Completing the square for H₈⁷⁺ as a square with spokes

Nuclei 1–4 (charge 1) are at height z = 0, 0.35 from the z axis, at azimuths 0°, 90°, 180° and 270°; nuclei 5–8 (charge 1) are at height z = 0, 0.95 from the z axis, at azimuths 0°, 90°, 180° and 270°. They are held fixed. An electron in ℝ³, at distances r₁, …, r₈ from them, has H = −½Δ − 1/r₁ − … − 1/r₈ in atomic units. We bound its ground energy E from below by an inequality that holds point by point.

Bounds are rounded outwards (lower ones down, upper ones up). Gaps, and the percentages of them closed, come from the printed numbers.

For any real vector field F, ‖∇ψ + Fψ‖² ≥ 0 shows that E is at least the infimum of W = V + ½div F − ½|F|², V being H's potential. With unit vectors uᵢ pointing away from the nuclei, div uᵢ = 2/rᵢ. So F = u₁ + u₂ + u₃ + u₄ + u₅ + u₆ + u₇ + u₈ cancels V exactly, but reaches |F| = 8 far away and proves only E ≥ −32.

The point group D₄h makes the sites within {1–4} and {5–8} equivalent. The distances are
site | to 1 | to 2 | to 3 | to 4 | to 5 | to 6 | to 7 | to 8
1 | 0 | 0.495 | 0.7 | 0.495 | 0.6 | 1.01 | 1.3 | 1.01
5 | 0.6 | 1.01 | 1.3 | 1.01 | 0 | 1.34 | 1.9 | 1.34

Keep those cusps but let F = Σ fᵢuᵢ weaken with tᵢ = rᵢ/(rᵢ + 0.8). Then V + ½div F = Σ [(fᵢ − Zᵢ)/rᵢ + ½uᵢ·∇fᵢ], Zᵢ being the charges. Tuning the coefficients, and then searching among round ones nearby, gives
f₁ = 1 − 2.5t₁ + 2t₁(t₂+t₄) + 0.5t₁t₃ + t₁t₅ + t₁(t₆+t₈),
f₅ = 1 − 1.5t₅ − 4t₅² − t₅t₁ − t₅t₃ + 0.5t₅(t₆+t₈) + 0.5t₅t₇,
and the others by symmetry. Far away every t is 1, so Σ fᵢ = 4×6 + 4×(−5) = 4 and W = −8. At some nearer points, in floating point, with W from the two rounded columns before it:
point | all tᵢ | all fᵢ | V + ½div F | ½F² | W
centroid | 0.30 0.30 0.30 0.30 0.54 0.54 0.54 0.54 | 1.15 1.15 1.15 1.15 −0.88 −0.88 −0.88 −0.88 | −8.699 | 0.000 | −8.699
midway 1–2 | 0.24 0.24 0.41 0.41 0.50 0.50 0.59 0.59 | 1.14 1.14 1.24 1.24 −0.65 −0.65 −1.17 −1.17 | −8.256 | 0.507 | −8.763
midway 1–5 | 0.27 0.48 0.56 0.48 0.27 0.59 0.67 0.59 | 1.31 1.44 1.78 1.44 0.32 −1.39 −1.85 −1.39 | −6.578 | 1.803 | −8.381
midway 1–6 | 0.39 0.21 0.47 0.51 0.53 0.39 0.60 0.64 | 1.29 1.21 1.37 1.56 −0.95 −0.12 −1.41 −1.59 | −6.703 | 2.367 | −9.070
midway 1–7 | 0.45 0.37 0.06 0.37 0.61 0.55 0.45 0.55 | 1.32 1.11 1.04 1.11 −1.24 −1.02 −0.32 −1.02 | −8.559 | 0.018 | −8.577
At a nucleus W stays finite, but can depend on the direction of approach: −8.93 ± 0.39 at 1 and −7.90 ± 0.59 at 5. The lowest value that a search finds is −9.492, at the distances 0.47, 0.75, 0.75, 0.47, 0.84, 1.3, 1.3, 0.84 from the nuclei. Points prove nothing between them, so interval arithmetic covers space, up to symmetry, with about 100000 boxes, and proves W ≥ −9.5 in all of them and beyond. Hence E ≥ −9.5.

W is concave in the coefficients, so tuning them is a convex problem. The proved floors below come from unrounded coefficients, tuned with a penalty on their size and a margin far away to spare boxes; the last column is the optimum without those, on sample points and uncertified. If ten million boxes give no proof, the penalty is raised, and the table counts only the last try. Gaps are measured from the top of −9.1616 ≤ E ≤ −9.1603, which 19 Sturmian shells give in 6.6 s.
terms in fᵢ | coefficients | E ≥ | gap/(−E) | boxes | time | optimum
tᵢ | 2 | −11.1 | 21% | 5000 | 0.5 s | −11.0
up to tᵢ² | 4 | −10.4 | 14% | 5000 | 0.4 s | −10.3
up to tᵢ⁴ | 8 | −9.82 | 7.2% | 40000 | 0.5 s | −9.73
up to tᵢ², tᵢtⱼ | 14 | −9.259 | 1.1% | 3000000 | 22 s | −9.247
up to tᵢ³, tᵢtⱼ | 16 | −9.2 | 0.43% | 6000000 | 38 s | −9.197
up to tᵢ⁴, tᵢtⱼ, tᵢ²tⱼ, tᵢtⱼ² | 38 | −9.193 | 0.36% | 3000000 | 24 s | −9.164

From the optimum −10.3, two more powers of tᵢ close 50% of the gap, and the products tᵢtⱼ instead close 92%. Leaving out one product and its symmetric partners lowers the optimum −9.247 to −9.271 for t₁t₇ (1.3 apart), −9.269 for t₁t₂ (0.495 apart) and −9.268 for t₁t₅ (0.6 apart), but widens the fourth row's optimal gap by under a fifth for t₁t₃ (0.7 apart), t₁t₆ (1.01 apart), t₅t₆ (1.34 apart) or t₅t₇ (1.9 apart).